Li₂⁵⁺ along a magnetic field of 2.4e10 T

Nuclei of charges 3 and 3 are fixed on the z axis at −0.045 and 0.045, at distances r₁ and r₂ from the electron. In atomic units the nonrelativistic electron has H = ½(p + A)² − 50000 − 3/r₁ − 3/r₂, with A = 50000(−y, x, 0), so B = 100000, and the lowest Landau level is at 0. In the 3D continuum, enclose E, the lowest level with L_z = −1.

Bounds, including those on constants and percentages, are rounded outwards (lower ones down, upper ones up), as are the least and greatest depths. Gaps and percentages come from the printed numbers.

A share 0.0095 of p²/2 holds the united charge's level n = 2 at −4.5/0.0095, and lowers the Landau level by 100000(1 − √0.9905) ≈ 476, so E ≥ −950.

The Landau level n costs 100000n. Let Vₙ(z) be the attraction's element between levels 0 and n. A unit charge at the origin has V₀ = √50000·[(1 − 2ζ²)g + 2ζ]/2, with ζ = √50000·|z| and g = √π exp(ζ²) erfc ζ. That peaks at ½√(50000π) ≤ 199, where (Vₙ/V₀)² = 1/8, 3/64 and 25/1024 for n = 1, 2, 3, and falls as 1/|z| − 0.00002/|z|³. On n ≥ 1, a computed matrix norm gives 1/r ≤ 0.73n√B, so the attraction uses at most 6·0.73/√100000 ≤ 0.014 of those levels' cost. Completing the square on them puts E between the lowest levels of the 1D wells V₀ (of all the nuclei) and
  W = V₀ + Y/0.986,  Y = Σ Vₙχₙ over all n ≥ 1.
Freezing z gives χₙ = Vₙ/(100000n), and Schur's test allows the smoothed χₙ = (100000n + ½p_z²)⁻¹Vₙ. The table's Y is summed from unrounded Vₙ.
z | axial attraction | V₀ | V₁ | V₂ | frozen Y | smoothed Y
0 | 133 | 132 | 0.892 | 0.015 | 8.0e-6 | 8.2e-6
0.045 | ∞ | 628 | 210 | 130 | 0.59 | 0.43
0.0465 | 2030 | 585 | 172 | 94 | 0.36 | 0.31
0.048 | 1030 | 514 | 120 | 55 | 0.16 | 0.16
0.051 | 531 | 391 | 56.1 | 17 | 0.033 | 0.040
0.057 | 279 | 252 | 15.3 | 2.3 | 0.0024 | 0.0030
0.075 | 125 | 123 | 1.45 | 0.052 | 2.1e-5 | 2.3e-5
0.165 | 39.3 | 39.2 | 0.0290 | 6.6e-5 | 8.4e-9 | 8.4e-9

The nodes of u″ = −q²u, q² = 2(depth + ε), count the levels below ε. Take ε = −223 with the frozen W's greatest depth in each step, and ε = −139 with V₀'s least. Start from u′(0) = 0, by symmetry, and carry q and u′/u unrounded.
z | greatest | q | final u′/u | least | q | final u′/u
0 to 0.021 | 167 | 10.6i | 2.31 | 132 | 3.74i | 0.293
0.021 to 0.03 | 226 | 2.45 | 2.21 | 166 | 7.35 | −0.193
0.03 to 0.036 | 315 | 13.6 | 1.09 | 224 | 13.0 | −1.22
0.036 to 0.041 | 472 | 22.3 | −1.40 | 314 | 18.7 | −2.99
0.041 to 0.044 | 608 | 27.7 | −3.73 | 470 | 25.7 | −5.02
0.044 to 0.048 | 629 | 28.5 | −7.10 | 514 | 27.4 | −8.20
0.048 to 0.053 | 515 | 24.2 | −10.4 | 331 | 19.6 | −10.6
0.053 to 0.059 | 333 | 14.8 | −12.5 | 224 | 13.0 | −12.4
0.059 to 0.07 | 226 | 2.45 | −14.6 | 142 | 2.45 | −14.4
0.07 to 0.09 | 143 | 12.6i | −16.0 | 88 | 10.1i | −17.3
Beyond 0.09 the depths 88.3 and 0 add a node if u′/u < −16.4 and −16.7. With 0 and 1 nodes in z > 0, −223 ≤ E ≤ −139.

With fine steps, and χ₁ to χ_N smoothed and used in the trial f(z)(|0⟩ + Σχₙ|n⟩):
N | lower | upper | gap/binding | seconds
0 | −179.523 | −179.476 | 0.026% | 0.7
1 | −179.520 | −179.501 | 0.011% | 0.6
3 | −179.519 | −179.505 | 0.0078% | 0.6
10 | −179.519 | −179.506 | 0.0072% | 0.6
40 | −179.519 | −179.506 | 0.0072% | 0.6
Relative gaps use the electron's binding energy at the best upper bound, 179.506, or about 4880 eV. The adiabatic approximation, which keeps V₀ alone, has its level between −179.488 and −179.476. So the fine steps account for a gap of at most 0.0067%, and that approximation misses between 0.010% and 0.024% of the binding. The binding energy is overstated 5.3 times by the shared kinetic energy.

The adiabatic state has ⟨V₀⟩ ≈ 221 and √⟨z²⟩ ≈ 0.0602 (uncertified), and rms distance from the axis √(4/100000) ≈ 0.00632.

At spacing R the nuclei repel with 9/R:
R | E from | to | total from | to
0.0225 | −255.16 | −255.13 | 144.84 | 144.87
0.045 | −224.62 | −224.59 | −24.62 | −24.59
0.0675 | −199.18 | −199.16 | −65.85 | −65.82
0.09 | −179.52 | −179.50 | −79.52 | −79.50
0.135 | −152.64 | −152.62 | −85.98 | −85.95
0.18 | −136.12 | −136.10 | −86.12 | −86.10
0.36 | −111.70 | −111.68 | −86.70 | −86.68
These points don't bracket a minimum. A lone Li²⁺ with L_z = −1 has its lowest level between −101.02 and −101.00, below every total here.